Free energy of the spin-½ Heisenberg ferromagnet on the ruby lattice with two types of bond at T = 4

The infinite ruby lattice has sites A to F in each cell (x,y). With a bare letter meaning cell 0, the bonds of type 1 are the translates of A–D(−1,0), A–E(0,−1), B–D, B–F(0,−1), C–E and C–F(−1,0); those of type 2 are the translates of A–B, A–C, B–C, D–E, D–F and E–F. Each site has Pauli matrices σ = (X, Y, Z), and H is the sum of −σᵢ·σⱼ over bonds of type 1 and −(1/2) σᵢ·σⱼ over bonds of type 2. Bound f = −T ln tr e^(−H/T) per site.

Bounds are rounded outwards (lower ones down, upper ones up). Gaps and their scale Δ come from the printed numbers, and Δ is rounded up.

Cover the lattice with copies of a tile of N sites. The product of their Gibbs states gives Nf ≤ −T ln tr e^(−H_tile/T) + ⟨cut bonds⟩ (Gibbs–Bogoliubov). For a lower bound, put bonds related by H's symmetries in one class, and divide each coupling in the tile by the share of its class that the tiles keep. H is then the mean of that tiling's symmetric images, and as f is concave in H, Nf is at least the scaled tile's free energy.

The tile 1 = F(0,−1), 2 = C(1,−1), 3 = E(1,−1), 4 = B, 5 = D, 6 = A(1,0) has these levels.
total spin 0: 4 − 2√13, 2 (×2), 6, 4 + 2√13
total spin 1: 1 − √17 (×2), −2, 4 − 2√5, 4 (×2), 1 + √17 (×2), 4 + 2√5
total spin 2: −4 (×2), 0 (×2), 2
total spin 3: −6
The trace is 7e^(3/2) + 10e^(1) + e^(0.80) + 6e^(0.78) + 3e^(1/2) + … ≈ 100.97, and the cut bonds average zero, so f ≤ −3.0765. It lacks a class of bond, and so gives no lower bound.

These are the bounds from the tiles found to keep the most squared coupling, with times that leave out that search.
N | bonds kept | f ≥ | f ≤ | time
6 | 6 of 12 | – | −3.0765 | 0.01 s
12 | 14 of 24 | −3.3832 | −3.0899 | 2 s

Now order the sites by y, then x, then letter. Give each a shield, a few earlier sites, and let h be its bonds to earlier sites. By strong subadditivity, f is at least the mean over sites of ⟨h⟩ − T[S(site and shield) − S(shield)]. Each term alone is at least −T ln λmax(R), where R is e^(−h/T) traced over the site.
A has the earlier neighbours D(−1,0), E(0,−1), and R has eigenvalues 2.000, 2.444 (×3). Its shield then grows by F(−1,0), F(0,−1), E(1,−1).
B has the earlier neighbours A, F(0,−1), and R has eigenvalues 2.037, 2.265 (×3). Its shield then grows by F(−1,0), E(1,−1), F(1,−1).
C has the earlier neighbours B, A, F(−1,0), and R has eigenvalues 2.054 (×2), 2.162 (×2), 2.400 (×4). Its shield then grows by E(1,−1), F(1,−1).
D has the earlier neighbour B, and R = 2.162. Its shield then grows by E(1,−1), C, F(1,−1), E(2,−1).
E has the earlier neighbours D, C, and R has eigenvalues 2.037, 2.265 (×3). Its shield then grows by F(−1,0), F(1,−1), E(1,−1).
F has the earlier neighbours E, D, and R has eigenvalues 2.000, 2.116 (×3). Its shield then grows by F(1,−1), E(1,−1), E(2,−1).
So −(2/3) ln(2.444 × 2.265 × 2.400 × 2.162 × 2.265 × 2.116) gives f ≥ −3.29. The Markov entropy decomposition instead minimizes that mean over density matrices that agree wherever their images under H's symmetries overlap, with shields grown to k sites. Its gap to the best tiling's f ≤ −3.0899 is given relative to Δ = 0.403, the most that the best lower bound lets f lie below −T ln 2.
k | unknown averages | f ≥ | gap/Δ | time
1 | 9 | −3.2530 | 40% | 0.2 s
2 | 10 | −3.2284 | 34% | 0.2 s
3 | 30 | −3.1815 | 23% | 0.4 s
4 | 109 | −3.1748 | 21% | 0.7 s
5 | 466 | −3.1747 | 21% | 4 s

These are some uncertified averages in the density matrices that attain those bounds, with a dash where none of them holds the sites.
average | k = 1 | k = 2 | k = 5
⟨XX⟩ on A, D(−1,0) | 0.208 | 0.198 | 0.185
⟨XX⟩ on A, B | 0.169 | 0.166 | 0.121
⟨ZZ⟩ on D(−1,0), E(0,−1) | 0.333 | 0.115 | 0.050
⟨ZZ⟩ on A, F(0,−1) | 0.305 | 0.309 | 0.053
⟨ZZ⟩ on B, F(−1,0) | 0.270 | 0.265 | 0.032
⟨ZZ⟩ on B, E(1,−1) | – | 0.255 | 0.021

For comparison, the high-temperature series −T ln 2 − (15/8)T⁻¹ + T⁻² + (129/64)T⁻³ is no bound. It is set beside the bounds on f here.
T | k = 4 ≥ | tiles ≤ | series
16 | −11.204 | −11.183 | −11.203
8 | −5.764 | −5.722 | −5.760
4 | −3.175 | −3.089 | −3.147
2 | −2.070 | −1.893 | −1.822
1 | −1.701 | −1.397 | 0.447